The second electron miniband of an InGaAs-based superlattice with three layers in 11 nm

At zero in-plane momentum, an electron's envelope u(z) has H = −(d/dz) p (d/dz) + V, with p = (38.1/m) meV nm² for a relative mass m. These model layers repeat without end:

layer | material | d (nm) | V (meV) | m
1 | In0.52Al0.48As | 1 | 520 | 0.075
2 | In0.53Ga0.47As | 7 | 0 | 0.043
3 | InP | 3 | 240 | 0.08

Enclose miniband 2 for all Bloch vectors, in meV.

All bounds are rounded outwards (lower ones down, upper ones up). Widths, gaps and percentages come from the printed bounds.

A free (Neumann) cut lets u jump, so it can only lower the levels. A hard (Dirichlet) one forces u = 0, and can only raise them. Neither leaves any dependence on the Bloch vector. Cutting all three interfaces leaves boxes with levels V + p(jπ/d)², from j = 0 if free and j = 1 if hard. Here p ≈ 508.0, 886.0, 476.3 and pπ²/d² ≈ 5014, 178.5, 522.3. Rounded outwards, the free levels start 0, 178, 240 and the hard ones 179, 714, 763.

Each level is certified by a count. A layer's solution with end values u and w gives ⟨H − E⟩ = a(u² + w²) − 2buw, where q = √(|E − V|/p), a = pq cot qd and b = pq/sin qd (hyperbolic if E < V). Adding these forms gives an exact Schur complement, a cyclic matrix in which neighbouring interfaces couple by −b (the last by +b if u is antiperiodic). So the levels below E number Σ ⌊qd/π⌋, over layers with E > V, plus that matrix's negative pivots (Wittrick–Williams).

By Floquet theory the bottom of miniband 2 is the second antiperiodic level. At E = 239.9, with p and q unrounded in the later columns:

layer | E − V | q | qd | a | b
1 | −280.1 | 0.7425 | 0.743 | 598.105 | 464.154
2 | 239.9 | 0.5203 | 3.642 | 842.366 | −960.283
3 | −0.1 | 0.0145 | 0.043 | 158.850 | 158.700

From the interface before layer 1, the diagonal is 756.955, 1440.471, 1001.216 and the corner entry 158.700. These rounded entries have pivots 757, 1156, 0.26, of the same signs as the exact ones, so the count is 1 + 0 = 1 and the bottom is above 239.9.

The top of miniband 2 is the second periodic level. At E = 302.5:

layer | E − V | q | qd | a | b
1 | −217.5 | 0.6543 | 0.654 | 578.512 | 473.482
2 | 302.5 | 0.5843 | 4.090 | 371.404 | −637.158
3 | 62.5 | 0.3623 | 1.087 | 90.701 | 194.916

From the interface before layer 1, the diagonal is 669.213, 949.916, 462.105 and the corner entry −194.916. These rounded entries have pivots 669, 615, −0.0077, of the same signs as the exact ones, so the count is 1 + 1 = 2 and the top is below 302.5.

Bisecting on the same count gives the levels for each choice of cut:

cut at | bottom ≥ | top ≤ | excess over the last row's width | time
every interface | 178 | 714 | 757% | –
middle of layer 1 only | 235.3 | 329.2 | 50% | 50 ms on average
middle of layer 2 only | 78 | 316 | 280% | –
middle of layer 3 only | 238.2 | 313.4 | 20% | –
no cut | 239.93 | 302.50 | – | 39 ms

The free cut in layer 1 loses about 4.6 at the bottom. Adding γu² just after it and subtracting γu² just before it changes nothing in the uncut crystal, but makes the bound 238.66 at γ = 45, 239.93 at γ = 91 and 232.48 at γ = 180 meV nm. These γ are chosen from the uncut crystal's edge state, as about half, once and twice its p(du/dz)/u ≈ 90.9 there.

With no cut, the bottom is also at most 239.94 and the top at least 302.49, so the width lies in [62.55, 62.57]. Miniband 1 ends in [72.92, 72.93], so the gap below lies in [167.00, 167.02]. Miniband 3 starts in [433.23, 433.24], so the gap above lies in [130.73, 130.75].